Lehmann's bounds on two ¹A′ levels of LiHeH⁴⁺ (isosceles triangle with apex angle 90°, R = 1.25 bohr)

Two electrons move in the continuum around fixed nuclei: Li and H are each a distance R from He, at an angle of 90°, where R = 1.25. In atomic units Ĥ = h₁ + h₂ + 1/r₁₂, with h = −∇²/2 − 3/r_Li − 2/r_He − 1/r_H. Energies omit the nuclear repulsion, 2/1.25 + 6/1.25 + 3/1.768 ≈ 8.097. The point group is Cs, with Li at (0.66, 0, 0), He at (−0.53, −0.40, 0) and H at (−0.92, 0.79, 0). In the sector ¹A′ (totally symmetric), the levels are E₀ ≤ E₁ ≤ …, with each multiplet counted once. Enclose the lowest few together.

Energy bounds are rounded outwards (lower ones and ρ down, upper ones up), and certified gaps are rounded up. The height above E₀ and its percentage come from the printed bounds.

The states of h below −0.89 are counted by the eigenvalues above 1 of its Birman–Schwinger kernel. Expanding that in 1950 Sturmians, with a bound on the rest, shows that eigenvalue number 30 is at most 0.96, so there are only 29: 19×a′ + 10×a″. Gaussian orbitals |i⟩ approximate those, and 9×a′ + 3×a″ more allow for correlation. Bounds on their residuals prove h ≥ Σ eᵢ|i⟩⟨i| − 0.89(1 − P), where P projects on all 41. These are the main ones used below, with their radius about the centre of charge, their mean inverse distance from each kind of centre (which shows where they sit) and their e:

orbital | √⟨r²⟩ | ⟨1/r_Li⟩ | ⟨1/r_He⟩ | ⟨1/r_H⟩ | e
1a′ | 0.810 | 2.82 | 0.95 | 0.61 | −6.783
2a′ | 0.972 | 1.13 | 2.04 | 0.85 | −4.833
3a′ | 1.34 | 0.78 | 0.89 | 1.12 | −3.296
4a′ | 1.9 | 0.80 | 0.64 | 0.53 | −2.526
5a′ | 1.8 | 0.79 | 0.64 | 0.82 | −2.263
6a′ | 1.7 | 0.79 | 0.82 | 0.62 | −2.201

Without repulsion a configuration has its bare energy, the sum of its e. A state with an electron outside P is only known to lie above −6.783 − 0.89 = −7.673, a ceiling on every bound from these orbitals. Bazley's projection restores part of the repulsion: by Cauchy–Schwarz, 1/r₁₂ is at least the operator that is (Q r₁₂ Q)⁻¹ on a set Q of configurations and 0 elsewhere, so that replacement lowers every level.

Alone in Q, a configuration is lifted by 1/⟨r₁₂⟩, which is less than its true ⟨1/r₁₂⟩, while the others stay at their bare energies. The lowest few are:

sector | configuration | bare | ⟨r₁₂⟩ | bare + 1/⟨r₁₂⟩ | ⟨1/r₁₂⟩
¹A′ | (1a′)² | −6.783 − 6.783 = −13.566 | 0.7889 | −12.30 | 1.75
¹A′ | 1a′ 2a′ | −6.783 − 4.833 = −11.616 | 1.176 | −10.77 | 1.19
¹A′ | 1a′ 3a′ | −6.783 − 3.296 = −10.079 | 1.496 | −9.41 | 0.846
¹A′ | (2a′)² | −4.833 − 4.833 = −9.666 | 1.099 | −8.76 | 1.28
¹A′ | 1a′ 4a′ | −6.783 − 2.526 = −9.309 | 1.738 | −8.73 | 0.796
¹A′ | 1a′ 5a′ | −6.783 − 2.263 = −9.046 | 1.894 | −8.52 | 0.744
¹A′ | 1a′ 6a′ | −6.783 − 2.201 = −8.984 | 1.681 | −8.39 | 0.805

That projection supplies a ρ ≤ Eₙ. Take the lowest n Ritz functions ψ of K correlated Gaussians, with upper bounds λ and residuals r = (Ĥ − λ)ψ. If their matrix of (Ĥ − x)(Ĥ − ρ) has k negative eigenvalues, then at least k levels lie between x and ρ, so Eₙ₋ₖ > x. That is Lehmann's bound. Even with half its kinetic energy, h is certified to stay above −12.1. So with T the electrons' kinetic energy and any s > 0, Ĥ + c ≥ (T + s)/2 for c = 24.2 + s/2. Dividing the product by Ĥ + c gives a weighted bound, in which (ρ + c)μ takes the place of ‖r‖² when x is near λ, for a certified μ ≥ 2⟨r|(T + s)⁻¹|r⟩. For comparison, "one by one" estimates the gap from applying that to single functions from the top down, each taking as its ρ the better of the result for the level above and Bazley's bound on it.

¹A′ has 28·29/2 (a′⊗a′) + 13·14/2 (a″⊗a″) = 497 configurations. With Q made from the lowest orbitals:

orbitals | size of Q | E₀ ≥ | E₁ ≥ | E₂ ≥
1 | 1 | −12.299 | −11.616 | −10.079
2 | 3 | −12.259 | −10.679 | −10.079
3 | 6 | −12.256 | −10.677 | −9.405
4 | 7 | −12.252 | −10.676 | −9.405
6 | 16 | −12.222 | −10.649 | −9.398
9 | 31 | −12.216 | −10.632 | −9.391
13 | 55 | −12.213 | −10.630 | −9.372
29 | 245 | −12.201 | −10.617 | −9.364
35 | 366 | −12.165 | −10.588 | −9.355
41 | 497 | −12.103 | −10.525 | −9.332

Take n = 2, ρ = −9.332, s = 5 and c = 26.7. In brackets is each Ritz value's gap to its weighted lower bound, with both rounded outwards:

K | λ₀ | λ₁ | seconds
8 | −11.921 (1.183) | −10.322 (2.514) | 0.5
16 | −11.977 (0.327) | −10.399 (1.071) | 0.9
32 | −11.994 (0.063) | −10.428 (0.243) | 1.7
64 | −11.9982 (0.0101) | −10.435 (0.042) | 4.3
128 | −11.9988 (0.0014) | −10.4362 (0.0053) | 13
256 | −11.99892 (0.00019) | −10.43636 (0.00068) | 46

At K = 256, the certified gaps compare with the estimates from the matrix's diagonal alone:

level | ‖r‖²/(ρ − λ) | unweighted gap | μ(ρ + c)/(ρ − λ) | weighted gap | one by one
E₀ | 0.654/2.66692 ≈ 0.25 | 0.26 | 2.82×10⁻⁵·17.368/2.66692 ≈ 0.00018 | 0.00019 | 0.00029
E₁ | 0.688/1.10436 ≈ 0.62 | 0.62 | 4.31×10⁻⁵·17.368/1.10436 ≈ 0.00068 | 0.00068 | 0.00068

level | leading configurations (uncertified) | best enclosure | height above E₀
E₀ | (1a′)² 93%, 1a′ 2a′ 5% | [−11.99911, −11.99892] | —
E₁ | 1a′ 2a′ 91%, (1a′)² 5% | [−10.43704, −10.43636] | [1.56188, 1.56275] (±0.028%)